A spin glass with unequal bonds on the diamond lattice, repeating every 24 sites

The infinite diamond lattice has sites (0,0,0), (1,1,1), repeated with periods (2,2,0), (2,0,2) and (0,2,2), with metric R² = x² + y² + z². Spins σ = ±1 have H = −Σ J σσ′, with bonds on the pairs at R² = 3. The couplings have periods (6,6,0), (4,0,4) and (0,4,4). A cell's sites are a (0,0,0), b (2,2,0), c (4,4,0), d (1,1,1), e (3,3,1), f (5,5,1), g (2,0,2), h (0,2,2), i (4,2,2), j (2,4,2), k (6,4,2), l (4,6,2), m (3,1,3), n (1,3,3), o (5,3,3), p (3,5,3), q (7,5,3), r (5,7,3), s (2,2,4), t (4,4,4), u (6,6,4), v (3,3,5), w (5,5,5), x (7,7,5). Two letters name a bond, which may cross into the next cell. Unless listed, J = 1.

Sample 1: J = −1 on ad, an, be, ce, cf, fk, gq, io, jn, ko, kx, lp, pt, qu, sx, tw; J = −2 on hv, jp, ru; J = 2 on af, dg, ej, hr, ux; J = −3 on dh, fl; J = 3 on bp, hn, ns, sv, uw.
Sample 2: J = −1 on jn, lr, pt; J = −2 on ad, am, bd, gm, tw; J = 2 on be, ce, cq, fl, io, jp, jw, kq, kx, ux; J = −3 on fk; J = 3 on af, an, bo, gq, hn, im, iw, ns, ot, sv, tv.
Sample 3: J = −1 on ce, gm, hn, kx, sv, uw; J = −2 on be, im, jw, ko, lp, tv; J = 2 on ad, bp, jp, lr, ru, tw; J = −3 on bo, dh; J = 3 on cf, cq, dg, ei, hr, io, jn, kq, ms, ns, ot.
Sample 4: J = −1 on bd, bp, dh, fl, im, jw, ko, ot, qu, ru, sx, tv, ux; J = −2 on tw; J = 2 on dg, hv, jp, kx; J = 3 on be, cf, cq, cr, hn, lp, lx, ns, sv, uw.

Bound each sample's ground-state energy per cell, E₀, over all configurations of the infinite lattice.

Per cell, E = −S + 2W, where S is the sum of the strengths |J|, and W is that sum over the broken (positive) terms. A loop with a negative product of J is frustrated: it must break a bond. If such loops are weighted so that those through each term add to at most its strength, their total weight is at most W. Those tried here repeat no letter, and loops must close in the infinite lattice.

Sample 1 has S = 70. Its shortest candidates have 6 terms (adgqkf, adhrlf, adhvsm, bdgmie, bdgvtp, bdhnje, becqko, becrlp, beiwtp, bokxlp, ceiokf, cejplf, cflxuq, cqkxlr, dgmsnh, eimsnj, eiotpj, fkotpl, gmiwtv, gmsxuq, gqkxsv, hnjwtv, imsvto, iokxuw, jnsvtp, kotwuq), and the best weights give W ≥ 34/5. Allowing up to 8, 10, 12 terms (58, 320, 928 candidates) gives 31/4, 31/4, 8.
The certificate puts weight 1 on adhrlf; 1/2 on bdhnje, cflxuq, cejplf, dgmsnh, eiotpj, fkotpl, gqkxsv, hnjwtv, iokxuw, amiwtvhn, aflxuqgm, afkqcrhvsn, bdgvsmiejp, becrhvsxuwjp. So E₀ ≥ −70 + 2·8 = −54.
Setting σ = −1 only on a, c, f, h, n, o, p, s, u, v, w, x, and reversing all spins with each step of (6,6,0), (4,0,4) or (0,4,4), breaks af, be, cf, kx, ms, ot, tv, so W = 8 and E₀ = −54. The shortest loops proved 85% of W. A ground state can break terms with spare strength only at zero density, and here these are bo, bp, dg, dh, hn, ns, ru, sv, uw.

Sample 2 has S = 87. Its shortest candidates have 6 terms (adboim, adbpjn, adgvsn, afkxsn, aflxsm, bdhvto, becrlp, bejwto, ceiokf, cfkxur, cqkxlr, dgmsnh, eimsnj, eiotpj, gmsxuq, hrlxsv, kotwuq, lptwur), and the best weights give W ≥ 15/2. Breaking ad, dh, ej, ko, sx in every cell and cr, lr, ru in 1/2 of the cells would pay for these, but gives afkxurhn only 1/2 of a break. Allowing up to 8, 10 terms (54, 304 candidates) gives 19/2, 10.
The certificate puts weight 1 on adboim, afkxurhn, afkqgvsn; 1/2 on aflxsm, afkxsn, bejwto, becrlp, bdhvto, cqkxlr, ceiokf, dgmsnh, kotwuq, adbpjwim, bejnhvto, becquwto, ceiotplf, adgmiwtpjn. So E₀ ≥ −87 + 2·10 = −67.
Setting σ = −1 only on a, c, d, f, g, j, l, p, q, u, w, x, and reversing all spins with each step of (0,4,4), breaks ad, ce, dh, ej, kq, ru, sx, so W = 10 and E₀ = −67. The shortest loops proved 75% of W. Strength is spare on cq, fl, gm, gq, hn, im, iw, jp, jw, ns, sv, tv, ux.

Sample 3 has S = 86. Its shortest candidates have 6 terms (adgvsn, adhrlf, afcqgm, afcrhn, afkxsn, bdgmie, bdgvtp, bdhnje, bdhvto, becrlp, beiwtp, bejwto, cejwuq, cfkxur, cqkxlr, dgmsnh, dgqurh, eimsnj, gmiwtv, gmsxuq, hnjwtv, hnsxur, hrlxsv, imsvto, iokxuw, jplxuw), and the best weights give W ≥ 9. Breaking af, bd, cr, ej, gq, hn, iw, lx, sv in every cell would pay for these, but gives adhvtoim no break. Allowing up to 8, 10 terms (58, 318 candidates) gives 19/2, 10.
The certificate puts weight 1 on dgqurh; 1/2 on adhrlf, adgvsn, afkxsn, bejwto, beiwtp, becrlp, bdgvtp, bdgmie, dgmsnh, eimsnj, hnjwtv, iokxuw, imsvto, jplxuw, adhvtoim, adhrlxsm, bokqcrlp, cflpjwtokq. So E₀ ≥ −86 + 2·10 = −66.
Setting σ = −1 only on e, h, i, l, o, r, t, u, w, x breaks cr, ej, fl, gm, hv, pt, qu, sv, sx, uw, so W = 10 and E₀ = −66. The shortest loops proved 90% of W. Strength is spare on bo, ce, cf, cq, ei, fk, hr, io, jn, jp, ko, kq, ms, ns, ot, ru.

Sample 4 has S = 73. Its shortest candidates have 6 terms (adhvsm, afkxsn, bdgvtp, becqko, becrlp, bejwto, ceiokf, ceiwur, cejplf, cflxuq, dgmsnh, dgqurh, eimsnj, eiotpj, fkotpl, fkqurl, gmiwtv, gmsxuq, gqkxsv, hnjwtv, hnsxur, hrlxsv, imsvto, jnsvtp), and the best weights give W ≥ 6.
The certificate puts weight 1 on adhvsm, afkxsn, bejwto, bdgvtp, cflxuq, ceiwur. So E₀ ≥ −73 + 2·6 = −61.
Setting σ = −1 only on b, e, i, o, u, w breaks ce, dh, ej, fl, sx, tv, so W = 6 and E₀ = −61. Strength is spare on be, cf, cq, cr, dg, gm, gq, hn, hr, hv, im, io, jn, jp, ko, kq, kx, lp, lr, lx, ns, sv, tw, uw.

All this took 4 s.